Frustrating spins 5/2 on a pair of edge-sharing tetrahedra

All 6 sites have spin s = 5/2. H = Σ J Sᵢ·Sⱼ over 11 bonds:
J = 2 on 1–3, 1–5, 2–3, 2–5, 3–4, 5–6
J = −1 on 2–4, 2–6
J = x on 1–2, 1–4, 1–6
As x rises from 0, bound the first point x* at which the ground state's total spin changes.

Bounds are rounded outwards (lower ones down, upper ones up), and the intercepts and slopes of the states' lines are rounded up. Percentages come from the printed bounds.

Write H = A + xB. For x ≤ 0, Lieb–Mattis applies to the sublattices {1,2,4,6} and {3,5}, of spins 4×5/2 = 10 and 2×5/2 = 5, so S = 5. Let E be the lowest energy with S = 5, and F that of the other 15 sectors. Certified diagonalization (0.5 s) gives, at x = 0:
S | multiplets | energy ≥ | slope ⟨B⟩ ≤
1 | 315 | −70.688 | 8.099
2 | 475 | −77.454 | 10.718
3 | 575 | −83.995 | 13.306
4 | 609 | −90.362 | 15.897
5 | 581 | −96.578 | 18.498
6 | 505 | −87.755 | 18.405
7 | 405 | −77.441 | 18.303
8 | 300 | −65.612 | 18.204
The 8 sectors left out have energy ≥ −63.572.

Split B into solvable pieces, with S(…) summing spins:
  S₁·S(2,4,6) ≥ −(5/2)×(15/2 + 1) = −21.25
So B ≥ −21.25. By Weyl, F ≥ −90.362 − 21.25x while E's state at x = 0 gives E ≤ −96.577 + 18.498x, so x* ≥ 6.215/39.748 ≥ 0.156.

E and F are concave, so they lie above their chords and below their states' lines ⟨A⟩ + x⟨B⟩. The spin holds while one of E's lines is under F's chords, and has changed once one of F's lines is under E's chords. A coarse scan first finds the spin changed at x = 1, so start there.
x = 1: E ≥ −78.245 with line −96.168 + 17.924x, and F ≥ −79.272 (S = 4) with line −87.035 + 7.764x.
  −96.168 + 17.924x minus F's chord is −5.806 at 0 and 1.028 at 1, so x* ≥ 1×5.806/6.834 ≥ 0.849.
  −87.035 + 7.764x minus E's chord is 9.543 at 0 and −1.026 at 1, so x* ≤ 1×9.543/10.569 ≤ 0.903.
x = 0.88: E ≥ −80.409 with line −96.354 + 18.121x, and F ≥ −80.222 (S = 4) with line −87.295 + 8.039x.
  [0, 0.88] is safe: at worst, at 0.88, −80.407 < −80.222.
  −96.354 + 18.121x minus F's chord is −0.18552 at 0.88 and 1.039 at 1, so x* ≥ 0.88 + 0.12×0.18552/1.22452 ≥ 0.8981.
  −87.295 + 8.039x minus E's chord is 0.18832 at 0.88 and −1.011 at 1, so x* ≤ 0.88 + 0.12×0.18832/1.19932 ≤ 0.8989.

So 0.8981 ≤ x* ≤ 0.8989. The width is 0.089% of the lower end, and Weyl's bound reached 17% of that end. To first order in x, S = 4 would cross at (−90.362 + 96.578)/(18.498 − 15.897) ≈ 2.39. Classical spins start to cant near 0.870. Further diagonalization finds a ground state with S = 4 at x = 0.901 and 1; S = 2 at x = 1.5; S = 1 at x = 2; S = 0 at x = 3, 5 and 10.